Dicke model of 20 + 2 qubits

Qubits with Pauli matrices X, Y, Z form groups of N = 20 and 2, and Σₛ sums over group s. They couple to an untruncated mode through q = a + a† and yₛ = ΣₛXᵢ/√Nₛ. In units of a's quantum,
H = a†a + 0.5Σ₁Zᵢ + 2Σ₂Zᵢ + 0.6qy₁ + 0.4qy₂.
Enclose the ground energy E over all spin sectors, and ⟨q²⟩.

Bounds are rounded outwards (lower ones down, upper ones up), and product states' energies are rounded up. Gaps come from the printed numbers.

With |A|² = A†A, a†a = |a − a†|²/4 + q²/4 − 1/2, so the commuting coordinates x = (q, y₁, y₂) have the potential xᵀKx/4, with K = [1, 1.2, 0.8; 1.2, 0, 0; 0.8, 0, 0]. The qubits' splittings are Δ = 1, 4. If each group were an oscillator (Holstein–Primakoff), the squared frequencies would be the eigenvalues of diag(1, 1, 4)(K + diag(0, 1, 4)), so z³ − 18z² + 29z + 9.6 = 0 and z ≈ −0.281, 2.11, 16.2. A negative root means that ⟨X⟩ = 0 is unstable at large N, so there is no estimate. A product state with ⟨X⟩ = 0.798, 0.572, and each mode in its best Gaussian state, gives E ≤ −15.3829. Ritz's method on 1488 permutation-symmetric states about ⟨X⟩ = 0 gives E ≤ −15.4651, a gain of C ≈ 0.0822.

From below, subtract |A|²/4 for one operator A on each mode and each qubit, as if the ground state were a Gaussian in x.
For a: A = (a − a†) + 0.801q + 1.043y₁ + 0.2y₂. Its commutator leaves (0.801 − 1)/2 = −0.0995.
For a qubit of group 1: A = −icY + 1.289(X − y₁/√20) + (0.519q + 0.751y₁ − 0.028y₂)/√20. Its own X has the weight 1.289 + (0.751 − 1.289)/20 = 1.2621, so c = 1/1.2621 ≈ 0.79233 makes the commutator supply 0.5Z. In the sum over the group, Σ(X − y/√N)² = N − y² and its cross terms cancel, so the group costs 20(c² + 1.289²)/4 ≤ 11.4466.
For a qubit of group 2: A = −icY + 2.211(X − y₂/√2) + (0.297q − 0.085y₁ + 2.201y₂)/√2. Its own X has the weight 2.211 + (2.201 − 2.211)/2 = 2.206, so c = 4/2.206 ≈ 1.8132, and the cost is 2(c² + 2.211²)/4 ≤ 4.0882.
Let W's rows be the linear forms in x that end each A. What is left of K is
K + diag(0, 1.289², 2.211²) − WᵀW = [0.000829, 0.000033, 0.000635; 0.000033, 0.002446, −0.000487; 0.000635, −0.000487, 0.003336].
That is positive semidefinite, with the nonzero pivots 8.3e-4, 0.0024, 0.0027, so E ≥ −0.0995 − 11.4466 − 4.0882 = −15.6343.

With more digits, and with parts of W left out:
restriction | lower bound | gap/C | time
no x in the mode's A (adiabatic) | −15.883 | 5.1 | 20 ms
W diagonal | −17.404 | 24 | 10 ms
no q in the qubits' A | −15.812 | 4.2 | 10 ms
no y in the mode's A | −15.873 | 5.0 | 10 ms
no restriction | −15.6226 | 1.9 | 10 ms

Re-optimized squares give H + 0.05q² ≥ −14.7312 and H − 0.05q² ≥ −17.3649. Subtracting E ≤ −15.4651 and dividing shows 14.678 ≤ ⟨q²⟩ ≤ 37.996 in the ground state, where a's vacuum has 1.

With one thing changed, and C taken afresh in each row:
change | product state's ⟨X⟩ | its energy | oscillator estimate | E | gap/C
mode–qubit couplings × 0.25 | 0, 0 | −14.0000000 | −14.0136776 | [−14.0136665, −14.0136615] | 3.7e-4
× 0.5 | 0, 0 | −14.00000 | −14.06132 | [−14.06103, −14.06088] | 0.0025
× 0.75 | 0, 0 | −14.0000 | −14.1980 | [−14.1890, −14.1840] | 0.027
× 1.5 | 0.966, 0.892 | −25.969 | unstable | [−26.113, −25.988] | 6.6
× 2 | 0.99, 0.964 | −43.4795 | unstable | [−43.5733, −43.4866] | 12
each N × 4 | 0.798, 0.572 | −61.531 | unstable | [−61.771, −61.611] | 2.0
each N × 20 | 0.798, 0.572 | −307.659 | unstable | [−307.899, −307.738] | 2.0